Exactly solvable pieces for the mixed-spin (1/2, 3/2) Heisenberg model on a modulated ruby lattice, J = (1, 1/4, 3/4, 1/3)

Spins 1/2 (A sites) and 3/2 (B sites) sit on an infinite ruby lattice with a periodic pattern of couplings. Its 2D cell has six sites (A1 to A3, B1 to B3), and B2(0,−1) is B2 shifted by (0,−1) cells. Each cell's twelve bonds form four symmetry classes:
class 1, J₁ = 1: A1–A2, A1–A3, A2–A3 (making triangles)
class 2, J₂ = 1/4: A1–B1, A2–B2(0,−1), A3–B3(−1,0) (making dimers)
class 3, J₃ = 3/4: B1–B2, B1–B3, B2–B3 (making triangles)
class 4, J₄ = 1/3: A1–B3(0,−1), A2–B1(−1,0), A3–B2 (making dimers)
H = Σ J Sᵢ·Sⱼ counts each bond once, with ħ = 1. Bound the ground-state energy per site, e.

Decimal bounds are rounded outwards (lower ones down, upper ones up). Gaps and percentages come from the printed numbers.

Let cₖ be the mean of ⟨S·S⟩ over class k. The classes have 1/2, 1/2, 1/2 and 1/2 bonds per site, so e = (1/2)c₁ + (1/8)c₂ + (3/8)c₃ + (1/6)c₄. An operator inequality on a small piece, averaged over its symmetry copies, constrains c₁, c₂, c₃ and c₄ in any state. Minimizing e under such constraints gives a lower bound. A piece's sites are numbered as listed, and a sum of spins shares its letter with its quantum number.

Single bonds allow −3/4 ≤ c₁ ≤ 1/4 for spins 1/2 and 1/2, −5/4 ≤ c₂, c₄ ≤ 3/4 for spins 1/2 and 3/2 and −15/4 ≤ c₃ ≤ 9/4 for spins 3/2 and 3/2, so e ≥ −103/48, with the optimum c = (−3/4, −5/4, −15/4, −5/4).

Stars.
(a) On the two-arm star {B1, B2, B3}, K = S₂+S₃ and T = S₁+K give S₁·K = (1/2)T(T+1) − (1/2)K(K+1) − 15/8, with minimum −6 at (K, T) = (3, 3/2) (next −9/2 at (2, 1/2), then −7/2 at (3, 5/2)). Its two bonds of class 3 give 2c₃ ≥ −6, which the last optimum's −15/2 violates.
(b) On the three-arm star {A1, A2, A3, B1}, K = S₂+S₃+S₄ and T = S₁+K give S₁·K = (1/2)T(T+1) − (1/2)K(K+1) − 3/8, with minimum −7/4 at (K, T) = (5/2, 2) (next −5/4 at (3/2, 1), then −3/4 at (1/2, 0)). Its bonds 1–2, 1–3 (class 1) and 1–4 (class 2) give 2c₁ + c₂ ≥ −7/4, which the last optimum's −11/4 violates.
(c) The three-arm star {A1, A2, A3, B3(0,−1)} has the levels of (b). Its bonds 1–2, 1–3 (class 1) and 1–4 (class 4) give 2c₁ + c₄ ≥ −7/4, which the last optimum's −11/4 violates.
(d) On the three-arm star {B1, A1, B2, B3}, K = S₂+S₃+S₄ and T = S₁+K give S₁·K = (1/2)T(T+1) − (1/2)K(K+1) − 15/8, with minimum −27/4 at (K, T) = (7/2, 2) (next −21/4 at (5/2, 1), then −15/4 at (3/2, 0) and (7/2, 3)). Its bonds 1–2 (class 2) and 1–3, 1–4 (class 3) give c₂ + 2c₃ ≥ −27/4, which the last optimum's −35/4 violates.
By (a), (b), (c) and (d), e = (7/48)(2c₃) + (1/12)(2c₁ + c₂) + (1/6)(2c₁ + c₄) + (1/24)(c₂ + 2c₃) ≥ −7/8 − 7/48 − 7/24 − 9/32 = −51/32, now at c = (−1/2, −3/4, −3, −3/4).

Simplices.
(e) On the triangle {A1, A2, A3}, T = S₁+S₂+S₃ gives S₁·S₂ + S₁·S₃ + S₂·S₃ = (1/2)T(T+1) − 9/8, with minimum −3/4 at T = 1/2 (next 3/4 at 3/2). Its three bonds of class 1 give 3c₁ ≥ −3/4, which the last optimum's −3/2 violates.
(f) On the triangle {B1, B2, B3}, T = S₁+S₂+S₃ gives S₁·S₂ + S₁·S₃ + S₂·S₃ = (1/2)T(T+1) − 45/8, with minimum −21/4 at T = 1/2 (next −15/4 at 3/2, then −5/4 at 5/2). Its three bonds of class 3 give 3c₃ ≥ −21/4, which the last optimum's −9 violates.
The new optimum also rests on a piece of an earlier kind.
(g) On the two-arm star {A1, B1, B3(0,−1)}, K = S₂+S₃ and T = S₁+K give S₁·K = (1/2)T(T+1) − (1/2)K(K+1) − 3/8, with minimum −2 at (K, T) = (3, 5/2) (next −3/2 at (2, 3/2), then −1 at (1, 1/2)). Its bonds 1–2 (class 2) and 1–3 (class 4) give c₂ + c₄ ≥ −2, which the last optimum's −3/2 satisfies.
By c₄ ≥ −5/4, (g), (e) and (f), e = (1/24)c₄ + (1/8)(c₂ + c₄) + (1/6)(3c₁) + (1/8)(3c₃) ≥ −5/96 − 1/4 − 1/8 − 21/32 = −13/12, now at c = (−1/4, −3/4, −7/4, −5/4).

Complete multipartite pieces gain nothing, as c = (−1/4, −3/4, −7/4, −5/4) still satisfies the one inequality kept for these pieces: c₁ + c₂ + c₃ + c₄ ≥ −6, from equal weights on the square {A1, B2, A3, B1} (opposite corners first).

Pieces with weighted inner bonds.
(h) On the tailed triangle {A1, B3(0,−1), A2, A3}, K = S₃+S₄, L = S₂+K and T = S₁+L give 2S₁·L + S₃·S₄ = T(T+1) − L(L+1) + (1/2)K(K+1) − 3/2, with minimum −13/4 at (K, L, T) = (0, 3/2, 1) and (1, 5/2, 2) (next −9/4 at (1, 3/2, 1)). Its bonds 1–3, 1–4, 3–4 (class 1) and 1–2 (class 4), counted with their weights, give 5c₁ + 2c₄ ≥ −13/4, which the last optimum's −15/4 violates.
(i) On the 5-site piece {A1, B1, B3(0,−1), A2, A3}, K = S₄+S₅, L = S₂+S₃+K and T = S₁+L give 2S₁·L + S₄·S₅ = T(T+1) − L(L+1) + (1/2)K(K+1) − 3/2, with minimum −19/4 at (K, L, T) = (0, 3, 5/2) and (1, 4, 7/2) (next −15/4 at (0, 2, 3/2) and (1, 3, 5/2)). Its bonds 1–4, 1–5, 4–5 (class 1), 1–2 (class 2) and 1–3 (class 4), counted with their weights, give 5c₁ + 2c₂ + 2c₄ ≥ −19/4, which the last optimum's −21/4 violates.
By (e), (f), (h) and (i), e = (1/36)(3c₁) + (1/8)(3c₃) + (1/48)(5c₁ + 2c₄) + (1/16)(5c₁ + 2c₂ + 2c₄) ≥ −1/48 − 21/32 − 13/192 − 19/64 = −25/24, now at c = (−1/4, −3/4, −7/4, −1).

Trial states give upper bounds.
Point the spins in a plane, with A1 at 0°, A2 at 120°, A3 at 240°, B1 at 180°, B2 at 60°, B3 at 300°, and turn them by 240° and 120° per cell along the two axes. Then c₁ = (1/4)cos 120°, c₂ = (3/4)cos 180°, c₃ = (9/4)cos 120° and c₄ = (3/4)cos 180°, so e ≤ −45/64 < −0.7031.
Or isolate the bond {A1, A2} and the triangle {B1, B2, B3}, repeated in every cell, and leave the other spin unpolarized. Rotation-averaged ground states make all other bonds vanish. On {B1, B2, B3}, T = S₁+S₂+S₃ gives (3/4)(S₁·S₂ + S₁·S₃ + S₂·S₃) = (3/8)T(T+1) − 135/32, with minimum −63/16 at T = 1/2. So e ≤ (−3/4 − 63/16)/6 = −25/32 = −0.78125.

Each row keeps the pieces above it, except in the last column. Gaps run from the exact fractions above to the −25/32 of the product of pieces, relative to its magnitude.
pieces added | inequalities kept for these pieces (the strongest for each left side) | e ≥ | gap | e ≥ from these and single bonds
single bonds | 8 | −2.1459 | 175% | −2.1459
stars | 15 | −1.5938 | 104% | −1.5938
simplices | 2 | −1.0834 | 39% | −1.1459
complete multipartite pieces | 1 | −1.0834 | 39% | −2.0209
pieces with weighted inner bonds | 27 | −1.0417 | 33% | −1.0975
The last column also rests on:
  5c₃ ≥ −39/4, from weights 2 (1–2, 1–3) and 1 (2–3) on the triangle {B1, B2, B3}
  5c₁ + 2c₂ ≥ −13/4, from weights 2 (1–2, 1–3, 1–4) and 1 (3–4) on the tailed triangle {A1, B1, A2, A3}
  4c₂ + 11c₃ ≥ −93/4, from weights 4 (1–2, 1–3, 1–4) and 3 (3–4) on the tailed triangle {B1, A1, B2, B3}
  for simplices, e = (1/8)c₂ + (1/6)c₄ + (1/6)(3c₁) + (1/8)(3c₃) ≥ −5/32 − 5/24 − 1/8 − 21/32 = −55/48
  for complete multipartite pieces, e = (3/8)c₁ + (1/4)c₃ + (1/24)c₄ + (1/8)(c₁ + c₂ + c₃ + c₄) ≥ −9/32 − 15/16 − 5/96 − 3/4 = −97/48
  for pieces with weighted inner bonds, e = (59/2400)(5c₃) + (1/60)(5c₁ + 2c₂) + (1/12)(5c₁ + 2c₄) + (11/480)(4c₂ + 11c₃) ≥ −767/3200 − 13/240 − 13/48 − 341/640 = −439/400
Of the inequalities kept in all rows together, 32 aren't printed above, as no bound in the table needs them.

So −1.0417 ≤ e ≤ −0.7812. The product of pieces, with c = (−1/4, 0, −7/4, 0), leaves slack 0 in (e), 0 in (f), 2 in (h) and 7/2 in (i). Multiplied by 1/36, 1/8, 1/48 and 1/16, that is 0%, 0%, 16% and 84% of the gap of 25/96. With e ≤ −25/32, single bonds and the lettered inequalities force c₁ ≥ −0.250; −1.750 ≤ c₃ ≤ −1.055.

Varying J₂ alone also uses:
  5c₁ + 2c₂ ≥ −13/4, as above
  4c₂ + 11c₃ ≥ −93/4, as above
The bound is then a broken line:
J₂ | optimal c | e ≥
0 to 1/3 | (−1/4, −3/4, −7/4, −1) | −91/96 − (3/8)J₂
1/3 to 37/55 | (−1/4, −1, −7/4, −3/4) | −29/32 − (1/2)J₂
37/55 to 2 | (−3/20, −5/4, −73/44, −3/4) | −1447/1760 − (5/8)J₂